Quantum Max Cut on a graph with 14 vertices and 24 edges

On 14 qubits, hᵢⱼ = (1 − SWAPᵢⱼ)/2 projects on a singlet. Bound the top eigenvalue λ of Σ hᵢⱼ over the 24 edges 1–2, 1–3, 1–8, 2–3, 2–6, 3–4, 4–5, 4–9, 4–10, 5–6, 5–12, 6–7, 6–12, 7–8, 7–14, 8–9, 8–14, 9–10, 10–11, 10–13, 11–12, 11–14, 12–13, 13–14.

Bounds are rounded outwards (lower ones down, upper ones up). Percentages come from the printed bounds, and the share of λ that the matching achieves is rounded down.

Any state's score bounds λ from below. A maximum cut, {1,3,5,7,9,10,12,14} | {2,4,6,8,11,13}, misses 1–3, 2–6, 5–12, 7–14, 9–10, and scores 19/2 as a product state. Singlets on the matching 1–8, 2–3, 4–9, 5–6, 7–14, 10–13, 11–12 leave 1/4 on the other edges, and score 7 + 17/4 = 11.25.

From above, a star of d edges has Σh ≤ (d+1)/2, so the positive parts of 2⟨h⟩ − 1 form a fractional matching. Its dual, yᵢ + yⱼ ≥ 1 with y = 1/2 on every vertex, gives λ ≤ (24 + 7)/2 = 15.5.

Squares of Hermitian operators are nonnegative, and expand by h² = h and {hᵢⱼ, hᵢₖ} = (hᵢⱼ + hᵢₖ − hⱼₖ)/2. Images are under the 6 symmetries generated by (11 13) and (1 3 2)(4 6 8)(5 7 9)(10 12 14).
  (7 − 4(h₁,₈ + h₈,₉) − 2h₇,₈ − h₈,₁₄)² = 49 − 26(h₁,₈ + h₈,₉) − 15h₇,₈ − 8(h₈,₁₄ + h₁,₉) − 4(h₁,₇ + h₇,₉) − 2(h₁,₁₄ + h₉,₁₄) − h₇,₁₄, weight 7, 3 images
  (9 − 2h₄,₁₀ − 4(h₉,₁₀ + h₁₀,₁₁ + h₁₀,₁₃))² = 81 − 20h₄,₁₀ − 36(h₉,₁₀ + h₁₀,₁₁ + h₁₀,₁₃) − 4(h₄,₉ + h₄,₁₁ + h₄,₁₃) − 8(h₉,₁₁ + h₉,₁₃ + h₁₁,₁₃), weight 3, 3 images
  (2 − (h₁₀,₁₁ + h₁₁,₁₂ + h₁₁,₁₄))² = 4 − 2(h₁₀,₁₁ + h₁₁,₁₂ + h₁₁,₁₄) − 0.5(h₁₀,₁₂ + h₁₀,₁₄ + h₁₂,₁₄), weight 37, 2 images
  (3 − 2(h₁,₂ + h₁,₃ + h₂,₃))² = 9 − 6(h₁,₂ + h₁,₃ + h₂,₃), weight 30
  (3 − 2(h₄,₉ + h₄,₁₀ + h₉,₁₀))² = 9 − 6(h₄,₉ + h₄,₁₀ + h₉,₁₀), weight 11, 3 images
The weighted sum is ≥ 0, with constant 3×7×49 + 3×3×81 + 2×37×4 + 30×9 + 3×11×9 = 2621. Dropping non-edges, each coefficient of −h should reach 182:
  1–2, 1–3, 2–3: 30×6 = 180, short by 2 each
  1–8, 2–6, 3–4: 7×26 = 182
  4–5, 6–7, 8–9: 7×26 = 182
  4–9, 5–6, 7–8: 7×15 + 3×4 + 11×6 = 183
  4–10, 6–12, 8–14: 7×8 + 3×20 + 11×6 = 182
  5–12, 7–14, 9–10: 7×1 + 3×36 + 11×6 = 181, short by 1 each
  10–11, 10–13, 11–12, 11–14, 12–13, 13–14: 3×36 + 37×2 = 182
Since h ≤ 1, λ ≤ (2621 + 9)/182 < 14.4506.

Diagonalization certifies 12.8935 ≤ λ ≤ 12.8936. Measured from the lower end, the stars are 20% off and these squares 12%. At level k of a hierarchy, a semidefinite program finds the best sum of squares of degree-k polynomials in Paulis or swaps:
  Pauli level 1 (27 moments): λ ≤ 17.7927, 38% off
  swap level 1 (786 moments, 0.5 s): λ ≤ 13.5368, 5.0% off
  Pauli level 2 (786 moments, 1 s): λ ≤ 13.2120, 2.5% off

Uncertified ⟨h⟩ at swap level 1 (in brackets, one of several top eigenstates, symmetrized), for one edge of each symmetry class: 0.50 (0.48) on 1–2, 0.69 (0.61) on 1–8, 0.64 (0.63) on 4–5, 0.51 (0.53) on 4–9, 0.30 (0.21) on 4–10, 0.60 (0.55) on 5–12, 0.64 (0.65) on 10–11. The relaxation puts 4.054 on the 10 pairs within {10…14}, where a total spin ≥ 1/2 allows (5 − 1)(5 + 3)/8 = 4. That constraint alone gives 13.5253, closing 2% of the gap.

Total spin 7 scores 0. For each lower total spin S, the top eigenvalue, and its bound from swap level 1 with ⟨hS²⟩ = S(S+1)⟨h⟩ imposed:
  S = 6, irrep [13,1], dimension 14 − 1 = 13: x/2 ≈ 3.148, where x⁴ − 15x³ + 74x² − 132x + 70 = 0; bound 3.279
  S = 5, irrep [12,2], dimension 91 − 14 = 77: 5.918; bound 6.370
  S = 4, irrep [11,3], dimension 364 − 91 = 273: 8.472; bound 9.007
  S = 3, irrep [10,4], dimension 1001 − 364 = 637: 10.400; bound 11.007
  S = 2, irrep [9,5], dimension 2002 − 1001 = 1001: 11.877; bound 12.423
  S = 1, irrep [8,6], dimension 3003 − 2002 = 1001: 12.636; bound 13.302
  S = 0, irrep [7,7], dimension 3432 − 3003 = 429: 12.894; bound 13.481
Only S = 0 and 1 have bounds reaching λ.

By the printed squares alone, the matching achieves 11.25/14.4506 ≥ 77.8% of λ.